Stability against breakup of charges (−1, −1, +2, +2, −1) of masses (3, 3, 2, 1, 1)

Five point charges move in continuous three-dimensional space, with H = Σ pᵢ²/2mᵢ + Σᵢ<ⱼ qᵢqⱼ/rᵢⱼ and ħ = 1. Particles 1 to 5 have charges −1, −1, +2, +2, −1 and masses 3, 3, 2, 1, 1. E is the bottom of the spectrum, at zero total momentum, with identical particles symmetric in space. Labels such as 13 name groups of particles. Is there a bound state, and by how much?

All bounds are rounded outwards (lower ones down, upper ones up), with T and the required −V rounded up. Percentages come from the printed numbers and, except the first trial function's, are rounded down.

By the HVZ theorem the continuum starts at the lowest breakup into two fragments. A trial energy proves binding only against lower bounds on those. A fragment with no attraction counts as 0, and a pair with attraction −g/r and ν = 1/mᵢ + 1/mⱼ has −g²/(2ν). Triples are bounded below by a verified local energy (Barta) or by their pairs, and quadruples by a splitting into triples. Upper bounds come from Gaussians or from their own breakups. Rounded outwards:
13, 23: g = 2, ν = 5/6, energy −2.4
14, 24: g = 2, ν = 4/3, energy −1.5
35: g = 2, ν = 1.5, energy [−1.3334, −1.3333]
45: g = 2, ν = 2, energy −1
123: [−3.5866, −3.5810], at least 49% below its pair 13
124: [−2.3197, −2.3148], at least 54% below its pair 14
134, 234: [−2.4043, −2.4000], not shown to be below its pair 13
135, 235: [−2.8722, −2.8665], at least 19% below its pair 13
145, 245: [−1.9185, −1.9141], at least 27% below its pair 14
345: [−1.3356, −1.3333], not shown to be below its pair 35
1234: [−4.5497, −3.9000]
1235: [−3.6467, −3.5810]
1245: [−2.3943, −2.3148]
1345, 2345: [−3.4837, −3.4000]

The breakups, up to symmetry, are:
fragments | their charges | energy
123 + 45 | 0, +1 | [−4.5866, −4.5810]
135 + 24 | 0, +1 | [−4.3722, −4.3665]
145 + 23 | 0, +1 | [−4.3185, −4.3141]
1234 + 5 | +2, −1 | [−4.5497, −3.9000]
124 + 35 | 0, +1 | [−3.6531, −3.6481]
1235 + 4 | −1, +2 | [−3.6467, −3.5810]
1345 + 2 | +2, −1 | [−3.4837, −3.4000]
134 + 25 | +3, −2 | [−2.4043, −2.4000]
1245 + 3 | −1, +2 | [−2.3943, −2.3148]
345 + 12 | +3, −2 | [−1.3356, −1.3333]
125 + 34 | −3, +4 | 0
The lowest is 123 + 45.

A first trial function is exp(−Σ aᵢⱼrᵢⱼ²), with a₁₃ = a₂₃ = 1.1, a₁₄ = a₂₄ = 0.0043, a₃₅ = 0.0034, a₄₅ = 0.28 and the rest zero. Its kinetic energy is (3/2)Σaν ≈ (3/2)(2 × 1.1 × 5/6 + 2 × 0.0043 × 4/3 + 0.0034 × 1.5 + 0.28 × 2) ≈ 3.61. Each ⟨1/r⟩ is √(8/(πΩ)), where Ω is the pair's resistance in a network of conductances aᵢⱼ: Ω₁₂ = 1.811, Ω₁₃ = Ω₂₃ = 0.9068, Ω₁₄ = Ω₂₄ = 84.11, Ω₁₅ = Ω₂₅ = 85.64, Ω₃₄ = 83.85, Ω₃₅ = 85.38, Ω₄₅ = 3.541. The potential energy is 1.186 − 4 × 1.676 − 4 × 0.1740 + 2 × 0.1724 + 4 × 0.1743 − 2 × 0.1727 − 2 × 0.8480 ≈ −7.21. The total, about −3.60, is 22% short of −4.5866.

Sums of such Gaussians, symmetrized and with every aᵢⱼ locally optimized as a random search adds terms, under a growing cap on their widths, give in ball arithmetic the upper bounds U. Margins are relative, and rounded down.
Gaussians | U | margin below −4.5866 | below −4.5810 (no proof) | seconds
1 | −4.00 | −12.8% | −12.7% | 0.06
4 | −4.48 | −2.33% | −2.21% | 0.3
12 | −4.56 | −0.580% | −0.459% | 1
35 | −4.5799 | −0.147% | −0.0241% | 2.4
100 | −4.6935 | 2.33% | 2.45% | 6.8
300 | −4.6984 | 2.43% | 2.56% | 34

U first passes −4.5866 with 100 Gaussians. The system is bound, by at least 0.111. A separate splitting of H into triples gives E ≥ −6.092, so the binding energy is at most 1.52.

In the last trial state (⟨1/r⟩ is rounded so as to raise the energy, and ⟨r⟩ is uncertified):
pairs | qᵢqⱼ | ⟨1/r⟩ | ⟨r⟩ | ⟨r⟩ of the pair alone
12 | +1 | 1.1715 | 1.14 | –
13, 23 | −2 | 1.8868 | 0.866 | 0.625
14, 24 | −2 | 0.92189 | 1.68 | 1.00
15, 25 | +1 | 0.72660 | 1.87 | –
34 | +4 | 0.67906 | 1.89 | –
35 | −2 | 0.82177 | 1.82 | 1.13
45 | −2 | 0.92962 | 1.58 | 1.50
Its potential energy is thus V ≤ −9.3966, and its kinetic energy is found to be T ≤ 2.2337/m₁ + 2.2337/m₂ + 3.4224/m₃ + 0.89659/m₄ + 0.60157/m₅. For other masses the same state, best dilated, gives E ≤ −V²/(4T). That proves binding if it's below each breakup whose fragments don't have opposite charges, since a 1/r tail binds any that do. For a fragment of three or more, lighter particles keep the lower bound, and ones f times as heavy at worst multiply it by f. For example:
change | T | E ≤ | those breakups ≥ | verdict
m₁ × 0.8 | 4.8847 | −4.519 | −4.587 (123 + 45) | undecided
m₁ × 1.25 | 4.5496 | −4.851 | −5.484 (123 + 45) | undecided
m₃ × 0.8 | 5.1263 | −4.306 | −4.587 (123 + 45) | undecided
m₃ × 1.25 | 4.3563 | −5.067 | −5.484 (123 + 45) | undecided
m₄ × 0.8 | 4.9227 | −4.484 | −4.476 (123 + 45) | bound
m₄ × 1.25 | 4.5192 | −4.884 | −4.799 (13 + 245) | bound
m₅ × 0.8 | 4.8489 | −4.552 | −4.476 (123 + 45) | bound
m₅ × 1.25 | 4.5782 | −4.821 | −5.091 (135 + 24) | undecided
m₁ and m₂ × 0.8 | 5.0708 | −4.353 | −4.587 (123 + 45) | undecided
m₁ and m₂ × 1.25 | 4.4007 | −5.016 | −5.484 (123 + 45) | undecided
At the original masses it's enough that −V ≥ 9.2845 > √(4 × 4.6985 × 4.5866). The repulsions add up to at most 5.341 and can only raise thresholds, so they could all be 2.0% stronger.